A Delsarte–Yudin test of the axes through an eigenspace embedding of the triangular graph T(10) as a ground state of 1/r⁴ on ℝP³⁴

N = 45 undirected axes in ℝ³⁵ act as classical particles. Two at an angle θ have the distance r = sin θ. The energy E sums 1/r⁴ over all 990 pairs, and E₀ is its minimum. The candidate is the axes through the vertices of the triangular graph T(10), which is distance-regular with intersection array {16, 7; 1, 4}, projected on the eigenspace −2 of its adjacency matrix and normalized.

Bounds are rounded outwards (lower ones down, upper ones up). Unlike other decimals, differences from a bound (also as percentages) use its printed value.

A vertex has 16, 28 others at graph distances 1, 2. The eigenvalue equation for the inner products t_i at distance i reads 16t₁ = −2, 1 + 8t₁ + 7t₂ = −2t₁, so they are −1/8, 1/28. Their squares sum to 9/7 over all vertices, which confirms the dimension 45/(9/7) = 35. For axes these inner products are squared.

With t = cos²θ, a pair has f(t) = 1/(1 − t)². The zonal polynomials of ℝP³⁴ are P₁ = (35t − 1)/34, P₂ = (481t² − 74t + 1)/408, P₃ = (22919t³ − 7995t² + 585t − 5)/15504, … Decimals are calculated from unrounded values, and then rounded.
t | partners n | f | P₁ | P₂ | P₃
1/784 | 28 | 614656/613089 | −107/3808 | 0.0022216 | −0.00027521
1/64 | 16 | 4096/3969 | −29/2176 | −53/557056 | 0.00014681
So E/N = ½ Σ n f = 22.291767. The candidate's structure factors S_k = 1 + Σ n P_k are S₁ = 0, S₂ = 1.0607, S₃ = 0.99464, so it's a 1-design. Any configuration's S_k are sums of squares, and for h = Σ c_k P_k,
2E/N = 45c₀ − h(1) + Σ n (f − h) + Σ_(k≥1) c_k S_k.
A bound needs h ≤ f and c₁, c₂, … ≥ 0.

Interpolating f at its own 1/784, 1/784, 1/64, 1/64 gives Newton coefficients 614656/613089, 2.0076726, 3.0741761, 4.174031, and h = 1.0653285 + 2.5050713 P₁ + 3.7783397 P₂ + 2.8236039 P₃. It proves E₀/N ≥ 18.883, and misses the candidate by (c₂S₂ + c₃S₃)/2 ≈ 3.41.

With S₁ = 0 the 44 partners have the mean t = 1/154, so Jensen's inequality suggests a tangent there. At t = 1/154, f = 23716/23409 and f′ = 2.0394726, so the tangent is h = 1.0581419 + 1.9812019 P₁. The slack f − h = (23716/3581577)(t − 1/154)²(461 − 308t)/(1 − t)² is nonnegative on [0, 1). Hence E₀/N ≥ (45c₀ − h(1))/2 ≈ (45 × 1.0581419 − 23716/7803)/2, and
22.28852 ≤ E₀/N ≤ 22.29177.

These bounds differ by 0.00325, which is 0.28% of the 1.15 saved over random positions. Of the slack, 35.9% comes from t = 1/784 and 64.1% from t = 1/64. The candidate is not a ground state: numerical descent reaches a verified E/N ≤ 22.28906, which is below the candidate's E/N by 0.00271, or 83% of the gap. So 22.28852 ≤ E₀/N ≤ 22.28906.